Choosing moments to bound the energy of a C₁₂H₁₀ hydrocarbon with one square and one hexagon in the Pariser–Parr–Pople model

The molecule is C₁₂H₁₀, with the SMILES C=Cc1ccccc1C1=CC=C1. Its 12 carbons, numbered in that order, have one π orbital each, and the 13 bonds are 1–2–…–12, 3–8 and 9–12. The Hamiltonian is H = −Σ tᵢⱼhᵢⱼ + U Σ nᵢ↑nᵢ↓ + Σ Vᵢⱼ(nᵢ − 1)(nⱼ − 1), where hᵢⱼ = Σσ (c†ᵢσ cⱼσ + h.c.) hops along a bond. The hopping tᵢⱼ is 2.6 eV on 1–2, 2.2 eV on 2–3 and 8–9, and 2.4 eV on the other bonds, with U = 11.26 eV. The geometry is idealized as flat, with bonds of 1.4 Å, regular rings, radial bonds from the rings and 120° angles in the chains; 1–2–3–8 and 3–8–9–10 are trans. The last sum has each pair of atoms once. At r Å apart, Vᵢⱼ is Ohno's form U/√(1 + (Ur/14.4)²) rounded to 0.01 eV, which at the shortest distances gives 7.59 eV at 1.40 Å, 6.11 eV at 1.98 Å and 5.25 eV at 2.425 Å.

E₀ is the lowest energy of this finite lattice model with 12 π electrons. Which of nine families of constraints raise a lower bound on it most?

Bounds are rounded outwards (lower ones down, upper ones up). Unless stated otherwise, gaps and percentages come from the printed numbers.

The Hückel levels are ±5.580, ±4.641, ±3.401, ±2.556, ±1.808 and 0 (twice) eV, so 12 free electrons leave an open shell, with two in the two orbitals at 0 eV, at a total of −35.97 eV. With the interaction, the best determinant found, which breaks spin symmetry with |n↑ − n↓| up to 0.65, gives E₀ ≤ −24.852 eV, and a Lanczos vector of spin 0 over 853,776 determinants gives E₀ ≤ −26.327 eV. Their difference, 1.475 eV, serves as the correlation energy.

A ground state makes the matrix ⟨A†B⟩ positive semidefinite for A, B in any list of operators, and has ⟨A†(Σnᵢ − 12)⟩ = 0, so the least ⟨H⟩ under these conditions is a lower bound. The first list has 1, cᵢσ, nᵢ, nᵢ↑nᵢ↓, cᵢ↑cᵢ↓, the spins Sᵢ and their adjoints. Averaging over spin rotations and particle–hole conjugation leaves 312 unknown moments, and the bound is −35.971 eV, which up to rounding is no better than dropping the interaction. No state has the optimal moments found. They make atom 2 empty, single and double with probabilities p₀ = 0.000, p₁ = 1.000 and p₂ = 0.000, for which Cauchy–Schwarz limits √(⟨h₁₂⟩² + ⟨h₂₃⟩²) to √(8p₁)(√p₀ + √p₂) = 0.00, yet they have √(1.823² + 0.782²) = 1.98.

At atom 3 the equations of motion are
  [c₃↑, H] = −2.2c₂↑ − 2.4c₄↑ − 2.4c₈↑ + 11.26n₃↓c₃↑ + φc₃↑,
  [n₃↓c₃↑, H] = 11.26n₃↓c₃↑ + φn₃↓c₃↑ − 2.2(n₃↓c₂↑ − S⁻₃c₂↓ + c†₂↓c₃↑c₃↓) − 2.4(n₃↓c₄↑ − S⁻₃c₄↓ + c†₄↓c₃↑c₃↓) − 2.4(n₃↓c₈↑ − S⁻₃c₈↓ + c†₈↓c₃↑c₃↓),
where φ = 7.59(n₂ − 1) + 7.59(n₄ − 1) + 7.59(n₈ − 1) + 5.25(n₁ − 1) + … is the potential of the other atoms.
They suggest some of these nine candidates, each taken together with adjoints, spin-rotated images and i ↔ j:
- Hubbard operators: nᵢ↓cᵢ↑ on the 12 atoms
- bond hops: c†ᵢσ cⱼσ′ on the 13 bonds
- bond pairs: cᵢσ cⱼσ′ on the 13 bonds
- spin-dressed electrons: Sᶻᵢcⱼ↑ + S⁻ᵢcⱼ↓ on the 13 bonds
- charge-dressed electrons: nᵢcⱼ↑ on the 13 bonds
- spin-3/2 operators: S⁺ᵢcⱼ↓ on the 13 bonds
- spin twists: Sᵢ×Sⱼ on the 13 bonds
- distant charge dressings: nᵢcₖ↑ on the 15 pairs i, k two bonds apart
- three-site density matrices: ρ ⪰ 0 on the 17 connected triples

Each round tries every candidate left. The table gives the share of the remaining gap that it closes, and the best is kept. A row ends when its family is kept. We stop after six rounds. Figures for sets whose bounds aren't printed use unrounded values.

candidate | round 1 | round 2 | round 3 | round 4 | round 5 | round 6
Hubbard operators | 46% | 20% | 14% | 9% | 24%
bond hops | 72%
bond pairs | 24% | 7% | 35% | 3% | 7% | 3%
spin-dressed electrons | 0% | 29%
charge-dressed electrons | 38% | 7% | 31% | 17%
spin-3/2 operators | 0% | 3% | 0.2% | 0% | 0% | 0%
spin twists | 0% | 1% | 0.4% | 3% | 2% | 3%
distant charge dressings | 0% | 0.1% | 3% | 7% | 4% | 21%
three-site density matrices | 52% | 25% | 47%

round | added | moments | largest block | seconds for the kept set | E₀ ≥ | gap/correlation energy
1 | bond hops | 735 | 26 | 1 | −29.051 | 185%
2 | spin-dressed electrons | 1000 | 38 | 1.3 | −28.256 | 131%
3 | three-site density matrices | 1489 | 38 | 4.0 | −27.344 | 69%
4 | charge-dressed electrons | 1951 | 64 | 7.0 | −27.171 | 57%
5 | Hubbard operators | 2196 | 76 | 9.7 | −26.969 | 44%
6 | distant charge dressings | 3162 | 106 | 21 | −26.835 | 34%

The spin-dressed electrons work together with the bond hops: they raise the bound by under 0.001 eV in round 1, but by 0.795 eV in round 2. Once the bond hops are in, the gain from three-site density matrices falls from 5.014 eV to 0.678 eV. Leaving one family out of the final set multiplies its gap by 1.67 (bond hops), 1.57 (spin-dressed electrons), 1.21 (three-site density matrices), 1.45 (charge-dressed electrons), 1.60 (Hubbard operators) and 1.26 (distant charge dressings).

Here are some uncertified moments of the optima found, beside the trial state's. Some spin correlations are left out.

moment | round 1 | round 2 | round 6 | trial state
⟨n₁↑n₁↓⟩ | 0.155 | 0.155 | 0.163 | 0.167
⟨n₂↑n₂↓⟩ | 0.178 | 0.182 | 0.183 | 0.182
⟨n₃↑n₃↓⟩ | 0.182 | 0.202 | 0.201 | 0.207
⟨n₄↑n₄↓⟩ | 0.177 | 0.186 | 0.194 | 0.200
⟨n₅↑n₅↓⟩ | 0.176 | 0.186 | 0.188 | 0.199
⟨h₁₂⟩ | 1.694 | 1.699 | 1.740 | 1.789
⟨h₂₃⟩ | 0.796 | 0.779 | 0.691 | 0.614
⟨h₃₄⟩ | 1.253 | 1.231 | 1.233 | 1.237
⟨h₃₈⟩ | 1.103 | 1.091 | 1.083 | 1.128
⟨h₄₅⟩ | 1.285 | 1.286 | 1.266 | 1.281
⟨S₁·S₂⟩ | – | −0.405 | −0.433 | −0.449
⟨S₂·S₃⟩ | – | −0.085 | −0.081 | −0.056
⟨S₃·S₄⟩ | – | −0.200 | −0.223 | −0.209
⟨S₃·S₈⟩ | – | −0.140 | −0.163 | −0.174

The mean occupations per one-electron orbital, each rounded on its own, are:

level | round 1 | round 2 | round 6 | trial state
−5.580 | 1.997 | 1.987 | 1.974 | 1.973
−4.641 | 1.980 | 1.982 | 1.963 | 1.958
−3.401 | 1.996 | 1.969 | 1.958 | 1.955
−2.556 | 1.972 | 1.975 | 1.928 | 1.921
−1.808 | 1.979 | 1.950 | 1.897 | 1.911
0.000 | 1.000 | 1.000 | 1.000 | 1.000
1.808 | 0.021 | 0.050 | 0.103 | 0.089
2.556 | 0.028 | 0.025 | 0.072 | 0.079
3.401 | 0.004 | 0.031 | 0.041 | 0.045
4.641 | 0.020 | 0.018 | 0.037 | 0.041
5.580 | 0.003 | 0.013 | 0.026 | 0.027

With the multipliers checked in interval arithmetic, the families kept give −26.835 ≤ E₀ ≤ −26.327 eV.